One electron on the bare nuclei of C₄H₃N (SMILES C=C=CC#N)

The 8 nuclei of C₄H₃N are fixed by this idealized Z-matrix, in bohr and degrees:
C1
C2 C1 2.45
C3 C2 2.45 C1 180
C4 C3 2.7 C2 120
N5 C4 2.2 C3 180
H6 C1 2.05 C2 121 C4 0
H7 C1 2.05 C2 121 H6 180
H8 C3 2.05 C2 121 C4 180
One nonrelativistic electron in ℝ³ has H = −½Δ − Σ Zᵢ/rᵢ in atomic units. We enclose the deepest levels of this ion, C₄H₃N³³⁺.

Bounds are rounded outwards (lower ones down, upper ones up). Percentages come from the printed numbers.

Near a nucleus Z, the other 7 attract by Φ + U₁ + U₂ + …, where the multipole Uₗ has the angular mean square (Mₗrˡ)²/(2l+1), so M₁ is the field. Its 1s level should be near e = −Z²/2 − Φ. Distances are shown rounded, but all sums use them unrounded.
C1: Φ = 6/2.45 + 6/4.9 + 6/6.67 + 7/8.49 + 2×1/2.05 + 1/6.21 ≈ 6.534, so e ≈ −24.534. The fields, 1.0 from C2, 0.25 from C3, 0.24 from H6, 0.24 from H7 and 3 more, combine to M₁ = 1.24; M₂ = 0.487 and M₃ = 0.243.
C2: Φ = 2×6/2.45 + 6/4.46 + 7/6.48 + 3×1/3.92 ≈ 8.088, so e ≈ −26.088. The fields, 1.0 from C1, 1.0 from C3, 0.30 from C4, 0.17 from N5 and 3 more, combine to M₁ = 0.402; M₂ = 0.902 and M₃ = 0.015.
C3: Φ = 6/4.9 + 6/2.45 + 6/2.7 + 7/4.9 + 2×1/6.21 + 1/2.05 ≈ 8.134, so e ≈ −26.134. The fields, 1.0 from C2, 0.82 from C4, 0.29 from N5, 0.25 from C1 and 3 more, combine to M₁ = 0.981; M₂ = 0.546 and M₃ = 0.291.
C4: Φ = 6/6.67 + 6/4.46 + 6/2.7 + 7/2.2 + 1/7.33 + 1/8.38 + 1/4.11 ≈ 8.147, so e ≈ −26.147. The fields, 1.4 from N5, 0.82 from C3, 0.30 from C2, 0.13 from C1 and 3 more, combine to M₁ = 0.287; M₂ = 1.03 and M₃ = 0.179.
N5: Φ = 6/8.49 + 6/6.48 + 6/4.9 + 6/2.2 + 1/8.77 + 1/10.3 + 1/6.16 ≈ 5.958, so e ≈ −30.458. The fields, 1.2 from C4, 0.25 from C3, 0.14 from C2, 0.083 from C1 and 3 more, combine to M₁ = 1.74; M₂ = 0.644 and M₃ = 0.270.

Cutting space into disjoint balls and their exterior, with Neumann conditions, lowers every level. For a nucleus alone in a ball of radius d, the slopes of hydrogen's regular s and p solutions at Zd give floors, in units of Z²: N (d = 0.8) has its first two levels above −0.503×49 and −0.181×49; C (d = 0.9) has its first two levels above −0.504×36 and −0.183×36; H (d = 0.6) has no level under −2.557. In C4's ball the others attract by at most Σ Z/(distance − 0.9) ≈ 6/5.77 + 6/3.56 + 6/1.8 + 7/1.3 + 1/6.43 + 1/7.48 + 1/3.21, which rounds up to 12.1. The exterior's potential is harmonic, so it is lowest on some ball's surface. For each ball, here are that attraction, the floors under its first two levels, and the floor under the potential on its surface.
ball | others | first | second | surface
C1 | 9.3 | −27.5 | −15.9 | −16.0
C2 | 11.7 | −29.9 | −18.3 | −18.4
C3 | 11.8 | −30.0 | −18.4 | −18.5
C4 | 12.1 | −30.3 | −18.7 | −18.8
N5 | 8.1 | −32.8 | −17.0 | −16.9
H8 (the worst H) | 10.3 | −12.9 | – | −12.0
So at most 5 levels lie under ρ = −18.8, set by C4's surface, and the ground energy is at least −32.8, against −578 for the united atom.

With that count, Temple's lower bound lies about σ²/(−18.8 − e) under the energy of a trial function with variance σ². A plain 1s has σ² ≈ M₁²/Z² + 9M₂²/2Z⁴ + 45M₃²/Z⁶. The factor 1 + Σ Uₗ(1/(lZ²) + r/((l+1)Z)), over l ≤ L, cancels those multipoles and gains about 9M₁²/4Z⁴ + 15M₂²/2Z⁶ + 525M₃²/8Z⁸.
C1: σ² ≈ 1.24²/36 + 0.487²/288 + 0.243²/1037 ≈ 0.044, and with every remainder bounded it is at most 0.045, costing 0.045/5.73 = 0.0079. Polarizing gains 0.0027 + 3.8×10⁻⁵ + 2.3×10⁻⁶, and leaves σ² ≤ 0.0014, 0.00018, 9.5×10⁻⁵ for L = 1, 2, 3.
C2: σ² ≈ 0.402²/36 + 0.902²/288 + 0.015²/1037 ≈ 0.0073, and with every remainder bounded it is at most 0.0075, costing 0.0075/7.29 = 0.0010. Polarizing gains 0.00028 + 0.00013 + 8.8×10⁻⁹, and leaves σ² ≤ 0.0030, 2.7×10⁻⁵, 2.6×10⁻⁵ for L = 1, 2, 3.
C3: σ² ≈ 0.981²/36 + 0.546²/288 + 0.291²/1037 ≈ 0.028, and with every remainder bounded it is at most 0.029, costing 0.029/7.33 = 0.0040. Polarizing gains 0.0017 + 4.8×10⁻⁵ + 3.3×10⁻⁶, and leaves σ² ≤ 0.0013, 0.00015, 4.0×10⁻⁵ for L = 1, 2, 3.
C4: σ² ≈ 0.287²/36 + 1.03²/288 + 0.179²/1037 ≈ 0.0060, and with every remainder bounded it is at most 0.0062, costing 0.0062/7.35 = 0.00084. Polarizing gains 0.00014 + 0.00017 + 1.3×10⁻⁶, and leaves σ² ≤ 0.0039, 9.5×10⁻⁵, 4.9×10⁻⁵ for L = 1, 2, 3.
N5: σ² ≈ 1.74²/49 + 0.644²/534 + 0.270²/2614 ≈ 0.063, and with every remainder bounded it is at most 0.063, costing 0.063/11.7 = 0.0054. Polarizing gains 0.0028 + 2.6×10⁻⁵ + 8.3×10⁻⁷, and leaves σ² ≤ 0.0012, 0.00013, 7.9×10⁻⁵ for L = 1, 2, 3.

Lehmann's method treats the 5 functions together: if (H−λ)(H−ρ) is negative on the span of m of them, m levels lie between λ and ρ. Terms between sites are bounded by Cauchy–Schwarz. This and Ritz's upper bounds take 0.5 s of interval arithmetic. The table has each level's enclosure without polarization, its widths before rounding as L grows, and the best enclosure.
level | near | L=0 | widths at L=1, 2, 3 | best | width/Φ
1 | N5 | [−30.4631, −30.4575] | 0.0001, 1×10⁻⁵, 6×10⁻⁶ | [−30.460474, −30.460467] | 0.0001%
2 | C4 | [−26.14823, −26.14731] | 0.0006, 7×10⁻⁵, 7×10⁻⁵ | [−26.14771, −26.14763] | 0.001%
3 | C3 | [−26.1381, −26.1341] | 0.0003, 0.0001, 0.0001 | [−26.1360, −26.1358] | 0.002%
4 | C2 | [−26.0887, −26.0875] | 0.0005, 4×10⁻⁵, 4×10⁻⁵ | [−26.08804, −26.08799] | 0.0006%
5 | C1 | [−24.5418, −24.5340] | 0.0002, 3×10⁻⁵, 2×10⁻⁵ | [−24.53681, −24.53678] | 0.0005%

The C levels spread over at least 1.61, from C4 up to C1. To more digits N5's e is in [−30.4575766, −30.4575765], so level 1 lies between 0.00289 and 0.00290 below it. The balls' −32.8 was 7.7% too low.